Squares of differential operators for a position-dependent mass

(a) On the line, with p = −i d/dx, let H = 4px²p + p² + 4x⁴ − x. Enclose E₀, the infimum of ⟨H⟩.
(b) As in (a), with H = 4px²p + p² + 4x⁴ − 3x.
(c) As in (a), with H = 4px²p + p² + 4x⁴ − 6x.

Bounds are rounded outwards (lower ones down, upper ones up). Gaps and percentages come from the rounded numbers as printed.

(a) H is real, so take ψ real. Products are reduced by parts: ∫fψψ′ = −½∫f′ψ².

The squares
  4‖x²ψ + (1/16)ψ′ − (5/16)ψ‖² = ⟨(1/64)p² + 4x⁴ − (5/2)x² − (1/2)x + 25/64⟩
  4‖xψ′‖² = ⟨4px²p⟩
  (63/64)‖ψ′ + (32/21)xψ − (11/63)ψ‖² = ⟨(63/64)p² + (16/7)x² − (11/21)x − 5927/4032⟩
  (3/14)‖xψ + (1/18)ψ‖² = ⟨(3/14)x² + (1/42)x + 1/1512⟩
add up to ⟨H − 233/216⟩, so E₀ ≥ 233/216 > 1.07.

Mixing xψ′ into the squares does better:
  4‖x²ψ + xψ′ + (1/3)ψ‖² = ⟨4px²p + 4x⁴ − (28/3)x² − 8/9⟩
  ‖ψ′ + 3xψ − (1/6)ψ‖² = ⟨p² + 9x² − x − 107/36⟩
  (1/3)‖xψ‖² = ⟨(1/3)x²⟩
These add up to ⟨H − 139/36⟩, so E₀ ≥ 139/36 > 3.86.

The state e^(−x²) has ⟨px²p⟩ = 3/4, ⟨p²⟩ = 1, ⟨x⁴⟩ = 3/16 and ⟨x⟩ = 0, so E₀ ≤ 3 + 1 + 3/4 = 19/4 = 4.75.

So 3.86 ≤ E₀ ≤ 4.75, a gap of 33% of the height above the least value of H's Weyl symbol (2.72). Numerically (uncertified) E₀ ≈ 4.422. On the same scale the lower bounds 1.07 and 3.86 miss it by 123% and 21%, and the upper by 12%.

(b) The squares
  4‖x²ψ + (9/40)ψ′ − (7/20)ψ‖² = ⟨(81/400)p² + 4x⁴ − (14/5)x² − (9/5)x + 49/100⟩
  4‖xψ′‖² = ⟨4px²p⟩
  (319/400)‖ψ′ + (560/319)xψ − (114/319)ψ‖² = ⟨(319/400)p² + (784/319)x² − (1596/1595)x − 41411/31900⟩
  (546/1595)‖xψ − (53/182)ψ‖² = ⟨(546/1595)x² − (318/1595)x + 8427/290290⟩
add up to ⟨H − 709/910⟩, so E₀ ≥ 709/910 > 0.77.

Mixing xψ′ into the squares does better:
  4‖x²ψ + xψ′ + (3/8)ψ‖² = ⟨4px²p + 4x⁴ − 9x² − 15/16⟩
  ‖ψ′ + 3xψ − (1/2)ψ‖² = ⟨p² + 9x² − 3x − 11/4⟩
These add up to ⟨H − 59/16⟩, so E₀ ≥ 59/16 > 3.68.

The state e^(−5(x − 1/4)²/4) has ⟨px²p⟩ = 53/64, ⟨p²⟩ = 5/4, ⟨x⁴⟩ = 1273/6400 and ⟨x⟩ = 1/4, so E₀ ≤ 53/16 + 5/4 + 1273/1600 − 3/4 = 7373/1600 < 4.61.

So 3.68 ≤ E₀ ≤ 4.61, a gap of 27% of the height above the least value of H's Weyl symbol (3.50). Numerically (uncertified) E₀ ≈ 4.211. On the same scale the lower bounds 0.77 and 3.68 miss it by 98% and 15%, and the upper by 11%.

(c) The squares
  4‖x²ψ + (7/20)ψ′ − (2/5)ψ‖² = ⟨(49/100)p² + 4x⁴ − (16/5)x² − (14/5)x + 16/25⟩
  4‖xψ′‖² = ⟨4px²p⟩
  (51/100)‖ψ′ + (40/17)xψ − (64/51)ψ‖² = ⟨(51/100)p² + (48/17)x² − (256/85)x − 506/1275⟩
  (32/85)‖xψ − (1/4)ψ‖² = ⟨(32/85)x² − (16/85)x + 2/85⟩
add up to ⟨H + 4/15⟩, so E₀ ≥ −4/15 > −0.27.

Mixing xψ′ into the squares does better:
  4‖x²ψ + (23/24)xψ′ − (1/24)ψ′ + (1/4)ψ‖² = ⟨(529/144)px²p − (23/72)pxp + (1/144)p² + 4x⁴ − (19/2)x² + (1/3)x − 17/24⟩
  (47/144)‖xψ′ + (23/47)ψ′ + (96/47)xψ − (18/47)ψ‖² = ⟨(47/144)px²p + (23/72)pxp + (529/6768)p² + (64/47)x² − (260/141)x − 173/1128⟩
  (43/47)‖ψ′ + (377/129)xψ − (103/129)ψ‖² = ⟨(43/47)p² + (142129/18189)x² − (77662/18189)x − 38024/18189⟩
  (251/774)‖xψ − (85/251)ψ‖² = ⟨(251/774)x² − (85/387)x + 7225/194274⟩
These add up to ⟨H − 2195/753⟩, so E₀ ≥ 2195/753 > 2.91.

The state e^(−5(x − 1/4)²/4) has ⟨px²p⟩ = 53/64, ⟨p²⟩ = 5/4, ⟨x⁴⟩ = 1273/6400 and ⟨x⟩ = 1/4, so E₀ ≤ 53/16 + 5/4 + 1273/1600 − 3/2 = 6173/1600 < 3.86.

So 2.91 ≤ E₀ ≤ 3.86, a gap of 20% of the height above the least value of H's Weyl symbol (4.77). Numerically (uncertified) E₀ ≈ 3.523. On the same scale the lower bounds −0.27 and 2.91 miss it by 80% and 13%, and the upper by 7.1%.